The one-dimensional soft-Coulomb model of C²⁺

Four electrons on a continuous line repel by w(r) = 1/√(r² + 0.5625), in atomic units. A nucleus of charge 6 attracts each with v(x) = −6/√(x² + 0.5625). E is the lowest singlet, and E′ the lowest triplet.

Bounds, including those on v, orbital energies and Onsager's cost, are rounded outwards (lower ones down, upper ones up). Gaps and the percentage recovered come from the printed numbers.

Cutting the line at ±9 with Neumann conditions can only lower E, and v ≥ −0.665 outside. With one, two, three or four electrons out there, their repulsion dropped and the rest bounded as below, the energy is at least −14.423 − 0.665 = −15.088, −11.895 − 2 × 0.665 = −13.225, −6.492 − 3 × 0.665 = −8.487 or −4 × 0.665 = −2.660. So a lower bound for |x| < 9 holds on the whole line, up to −15.088.

At the nucleus, v(0) = −8. Inside the cuts, orbitals 1 to 8 have energies of at least −6.492, −4.151, −2.817, −2.009, −1.495, −1.151, −0.918, −0.766. Dropping w gives E ≥ −2 × 6.492 − 2 × 4.151 = −21.286.

Onsager: w is positive definite, so the four electrons with countercharge 2.9 at 0 have energy ≥ 0, self-terms included. In place of their repulsion, v becomes −3.1/√(x² + 0.5625), at a cost of ½(4 + 2.9²)w(0) ≤ 8.274. The new levels inside the cuts give E ≥ −2 × 3.125 − 2 × 1.699 − 8.274 = −17.922, recovering 66% of w's effect (about 5.11).

A preliminary trial state gives E ≤ −16.16. Bazley's inequality w ≥ P[P(w + c)⁻¹P]⁻¹P − c holds for any projection P and shift c > 0. If P keeps the orbital products with energy under the cutoff −16.16 + 6c, all others stay at or above −16.16, and a finite matrix gives the bound. Projected singly, the pairs in the orbitals (1,1,2,2), even or odd under exchange, would trade means for harmonic means:
pair | number | ⟨w⟩ | 1/⟨1/(w + 0.2)⟩ − 0.2
(1,1) even | 1 | 1.099 | 1.055
(1,2) odd | 3 | 0.900 − 0.118 ≈ 0.782 | 0.734
(1,2) even | 1 | 0.900 + 0.118 ≈ 1.018 | 0.952
(2,2) even | 1 | 0.848 | 0.738
First order is about −21.286 + 1.099 + 3 × 0.782 + 1.018 + 0.848 ≈ −15.975. The cutoff −14.96 keeps 56 singlets and gives −16.211. The best trial state's main configurations in the first eight orbitals have these uncertified weights.
orbitals | energy | in that matrix's lowest state | in the best trial state (hard-wall orbitals)
(1,1,2,2) | −2 × 6.492 − 2 × 4.151 = −21.286 | 0.9040 | 0.8986
(1,1,2,4) | −2 × 6.492 − 4.151 − 2.009 = −19.144 | 0.0757 | 0.0794
(1,2,2,3) | −6.492 − 2 × 4.151 − 2.817 = −17.611 | 0.0089 | 0.0098
(1,1,3,3) | −2 × 6.492 − 2 × 2.817 = −18.618 | 0.0084 | 0.0086
(1,1,2,6) | −2 × 6.492 − 4.151 − 1.151 = −18.286 | 0.0014 | 0.0015
(1,1,2,8) | −2 × 6.492 − 4.151 − 0.766 = −17.901 | 0.0003 | 0.0004
(1,1,4,4) | −2 × 6.492 − 2 × 2.009 = −17.002 | 0.0003 | 0.0004
all others | – | 0.0010 | 0.0013

Rayleigh–Ritz with walls at ±9 gives upper bounds, and gaps are relative to w's effect, 5.11.
c | cutoff | Neumann states | lower | upper | gap | time
0.2 | −14.96 | 56 | −16.211 | −16.169 | 0.82% | 0.098 s
0.5 | −13.16 | 144 | −16.188 | −16.170 | 0.35% | 0.16 s
1 | −10.16 | 530 | −16.1766 | −16.1712 | 0.11% | 0.41 s
With fewer states, Neumann cuts at ±2 give −16.470 inside but only −17.522 outside, and walls there give −15.742. Neumann cuts at ±4 give −16.176 inside and −15.896 outside, and walls there give −16.169. Altogether −16.176 ≤ E ≤ −16.1712, with the lower bound from the cuts at ±4.

The same method encloses the other state.
state | bound without w (inside the cuts) | main orbitals and weight | lower | upper | minus E
lowest triplet | −19.952 | (1,1,2,3), 82% | −15.5052 | −15.5001 | [0.6660, 0.6759]

Heavier nuclei give:
nuclear charge | E | E′ − E
7 | [−20.2095, −20.2029] | [0.9140, 0.9265]
8 | [−24.3429, −24.3401] | [1.1515, 1.1613]
10 | [−32.8471, −32.8454] | [1.6013, 1.6065]